11 repelling beads joined by 13 springs into two beads bridged by strands of 2, 3, 4 and 4 springs

Classical beads a to k move in a plane. Each of the springs ab, ah, bc, bf, bk, cd, de, dg, di, ef, gh, ij, jk has the energy r²/2, and each of the 55 pairs of beads adds 1/r, r being their distance. Springs can cross. Enclose the lowest energy E₀.

Bounds are rounded outwards (lower ones down, upper ones up), the best c down, and energies in other dimensions up. Unless stated otherwise, gaps come from the printed bounds.

For any w > 0, 1/r ≥ m(w) − wr²/2 with m = (3/2)w^(1/3), and equality at w = 1/r³. Giving each pair a weight w leaves Σ m(w) plus a quadratic form in the positions, with the matrix Ω = L − L(w), where L is the springs' graph Laplacian and L(w) that of the weights. So Ω ⪰ 0 proves E₀ ≥ Σ m(w).

Equal weights. The degrees are 2, 4, 2, 4, 2, 2, 2, 2, 2, 2, 2, and det(λ − L) = λ(λ − 2)(λ² − 4λ + 2)(λ³ − 9λ² + 23λ − 16)(λ⁴ − 11λ³ + 39λ² − 52λ + 22). Its lowest nonzero root, 0.5858, must cover the eigenvalue 11w of L(w), so w = 0.05325 (rounded down) and E₀ ≥ 31.03.

Paths. There are 13, 21, 18, 3 pairs at graph distances D = 1, 2, 3, 4. Try w = c/D³. By Cauchy–Schwarz a pair's r² is at most D times the sum of r² along a shortest path, so it loads each spring there by c/D², shared equally among such paths. The loads, divided by c, are
ab bk dg di: 1 + 4/4 + (11/2)/9 + (3/2)/16 = 2.7049
bf de: 1 + 4/4 + 4/9 = 2.4444
bc cd: 1 + 4/4 + 3/9 + (2/3)/16 = 2.375
ah gh ij jk: 1 + 2/4 + (7/2)/9 + (7/6)/16 = 1.9618
ef: 1 + 2/4 + 4/9 = 1.9444
Loads up to 1 keep Ω ⪰ 0, so c ≈ 0.3697. The unrounded c gives m ≈ 1.0766, 0.5383, 0.3589, 0.2691 and E₀ ≥ 32.56. Testing Ω directly allows c = 0.4901, for 35.77.

Free weights. E is convex in the Gram matrix of the beads, so its minimum in 10 dimensions is easy to find, and its unrounded distances give the best w, here rounded down.
pairs | D | r | w | m | r in 2D
ab bk dg di | 1 | 1.540 | 0.273 | 0.9731 | 1.51–2.07
ah gh ij jk | 1 | 1.301 | 0.453 | 1.1520 | 1.30–1.37
bc cd | 1 | 1.313 | 0.441 | 1.1417 | 1.15–1.20
bf de | 1 | 1.444 | 0.331 | 1.0376 | 1.00–1.40
ef | 1 | 1.261 | 0.498 | 1.1890 | 1.43
ac cg ci ck | 2 | 2.134 | 0.102 | 0.7008 | 1.60–2.47
af eg ei fk | 2 | 2.474 | 0.066 | 0.6062 | 1.50–2.68
ag ik | 2 | 2.138 | 0.102 | 0.7008 | 2.19–2.25
ak gi | 2 | 2.742 | 0.0485 | 0.5470 | 3.03–3.64
bd | 2 | 2.050 | 0.116 | 0.7315 | 2.16
be df | 2 | 2.161 | 0.099 | 0.6939 | 1.27–2.74
bh bj dh dj | 2 | 2.501 | 0.0638 | 0.5994 | 2.41–3.09
ce cf | 2 | 1.895 | 0.146 | 0.7898 | 1.25–2.05
ad bg bi dk | 3 | 2.599 | 0.0569 | 0.5769 | 2.48–3.08
ae ek fg fi | 3 | 2.969 | 0.0381 | 0.5047 | 1.24–3.65
aj gj hi hk | 3 | 3.583 | 0.0217 | 0.4184 | 4.01–4.47
ch cj | 3 | 2.533 | 0.0614 | 0.5918 | 1.89–2.98
eh ej fh fj | 3 | 3.153 | 0.0318 | 0.4752 | 1.88–3.60
ai gk | 4 | 3.477 | 0.0237 | 0.4309 | 3.90–4.09
hj | 4 | 4.065 | 0.0148 | 0.3683 | 4.82
Ω has the diagonal 0.815, 2.226, 0.295, 2.226, 0.654, 0.654, 0.815, 0.783, 0.815, 0.783, 0.815, and exact elimination finds only the positive pivots 0.815, 1.58, 0.144, 0.345, 0.410, 0.01, 0.386, 0.004, 0.01, 0.01. So E₀ ≥ 38.18. Weights of 14 digits (<0.01 s) give 38.21, and with the best of 150 descents in 2D,
38.21 ≤ E₀ ≤ 40.03.

Relative to the upper bound, the gap is 22% with equal weights, 19% with paths, 11% with the best c and 4.5% with free weights. The relaxed optimum spans 4 dimensions (numerically), with Σx² = 15.8, 7.47, 6.97, 1.15 along its principal axes. The trial has Σx² = 24.0, 10.6. Of the gap, from unrounded values, 5.9% is the quadratic form Ω, and the tangents lose 94.1%, led by the rows of ae (20.3%), be (12.0%) and af (10.2%). The best energies found in 1D (56.18) and in 3D (38.35) obey the same bound.